An organic radical with 9 nuclei, in a field

An electron spin 1/2 has H = 400 Sᶻ + Σ A S·I (model values, MHz) with 3 × ¹⁴N (I = 1, A = 24), 4 × ¹⁹F (I = 1/2, A = 6) and 2 × ¹³C (I = 1/2, A = −20). Bound the lowest energy E at M = Sᶻ + Σ Iᶻ = −7/2, −1/2 and 9/2.

Bounds are rounded outwards (lower ones down, upper ones up), and the pieces' minima and the coefficients in Hψ/ψ are rounded down. Gains and percentages come from the printed bounds.

A star of bonds has no sign problem, so by Perron–Frobenius each group's total spin K is maximal in the lowest state, K = (3, 2, 1). Give each a piece A S·K + βSᶻ − μm, with m = Sᶻ + Kᶻ. These sum to H − μM if Σβ = 400 + 2μ, and then E ≥ μM + the sum of their minima. Their lower Breit–Rabi levels are −A/4 − μm − ½√(A²(K+½)² + 2Aβm + β²), or AK/2 ± β/2 − μm in the stretched states m = ±(K+½). With μ = 0, β = (330, 70, 0) gives E ≥ −203.203 − 41.454 − 10.000 = −254.657 at every M.

Barta's bound is E ≥ min Hψ/ψ for any ψ > 0, with the off-diagonal elements made negative. View a group as 2K qubits with n up, and take ψ = Π zⁿ. To the diagonal energy, flip-flops add −Σ|A|z(2K − n)/2 with the electron up, and −Σ|A|n/(2z) with it down.

M = −7/2. The basis state Sᶻ = −1/2, Kᶻ = (0, −2, −1) gives E ≤ −(400 − 6×2 + 20×1)/2 = −204. With μ = −12 the minima are:
  A = 24, β = 394.9, at m = −1/2: −6 − 6 − ½√(84² − 9477.6 + 394.9²) ≥ −207.911
  A = 6, β = 4, at m = −5/2 (stretched): 6 − 2 − 30 ≥ −26.000
  A = −20, β = −22.9, at m = −3/2 (stretched): −10 + 11.45 − 18 ≥ −16.550
So E ≥ −207.911 − 26.000 − 16.550 + 42 = −208.461. With z = (4.946, 0.2626, 1), Hψ/ψ is at least:
  electron up, Σn = 2: −211.264 + 71.352n₁ + 3.787n₂, least at (0, 0, 2): −211.264
  electron down, Σn = 3: −168 − 14.427n₁ − 14.425n₂, least at (3, 0, 0): −211.281
So E ≥ −211.281 by Barta. Diagonalizing 15 states certifies [−208.4552, −208.4551], with ⟨Kᶻ⟩ ≈ (−0.02, −2.00, −1.00).

M = −1/2. The basis state Sᶻ = −1/2, Kᶻ = (3, −2, −1) gives E ≤ −(400 + 24×3 − 6×2 + 20×1)/2 = −240. With μ = −10.57 the minima are:
  A = 24, β = 393.5, at m = 5/2: −6 + 26.425 − ½√(84² + 47220 + 393.5²) ≥ −208.223
  A = 6, β = 6.2, at m = −5/2 (stretched): 6 − 3.1 − 26.425 ≥ −23.525
  A = −20, β = −20.84, at m = −3/2 (stretched): −10 + 10.42 − 15.855 ≥ −15.435
So E ≥ −208.223 − 23.525 − 15.435 + 5.285 = −241.898. With z = (5.68, 0.27, 1), Hψ/ψ is at least:
  electron up, Σn = 5: −264.2 + 80.16n₁ + 3.81n₂, least at (0, 3, 2): −252.77
  electron down, Σn = 6: −168 − 14.113n₁ − 14.112n₂, least at (6, 0, 0): −252.678
So E ≥ −252.77 by Barta. Diagonalizing 29 states certifies [−241.89679, −241.89678], with ⟨Kᶻ⟩ ≈ (2.99, −2.00, −1.00).

M = 9/2. The basis state Sᶻ = −1/2, Kᶻ = (3, 2, 0) gives E ≤ −(400 + 24×3 + 6×2)/2 = −242. With μ = 9.8 the minima are:
  A = 24, β = 230, at m = 5/2: −6 − 24.5 − ½√(84² + 27600 + 230²) ≥ −178.450
  A = 6, β = 50, at m = 3/2: −1.5 − 14.7 − ½√(15² + 900 + 50²) ≥ −46.304
  A = −20, β = 139.6, at m = 1/2: 5 − 4.9 − ½√(30² − 2792 + 139.6²) ≥ −66.226
So E ≥ −178.450 − 46.304 − 66.226 + 44.1 = −246.88. With z = (18.9, 78.7, 24.9), Hψ/ψ is at least:
  electron up, Σn = 10: −2635.2 + 238.8n₁ + 239.1n₂ + 239n₃, least at (6, 2, 2): −246.2
  electron down, Σn = 11: −168 − 12.635n₁ − 3.039n₂ + 9.598n₃, least at (6, 4, 1): −246.368
So E ≥ −246.368 by Barta. Diagonalizing 9 states certifies [−244.33895, −244.33894], with ⟨Kᶻ⟩ ≈ (2.99, 2.00, 0.001).

Each bound's distance from the upper end of E's enclosure, relative to that end's gain below the basis state. The last two bounds optimize a log ψ that is quadratic in the n's:
M | gain | pieces | Barta | quadratic, lower | quadratic, upper
−7/2 | 4.4551 | 0.13% | 63% | −208.4552 (<0.01%) | −208.4551 (<0.01%)
−1/2 | 1.89678 | 0.064% | 573% | −241.89681 (<0.01%) | −241.89677 (<0.01%)
9/2 | 2.33894 | 109% | 87% | −244.33895 (<0.01%) | −244.33894 (<0.01%)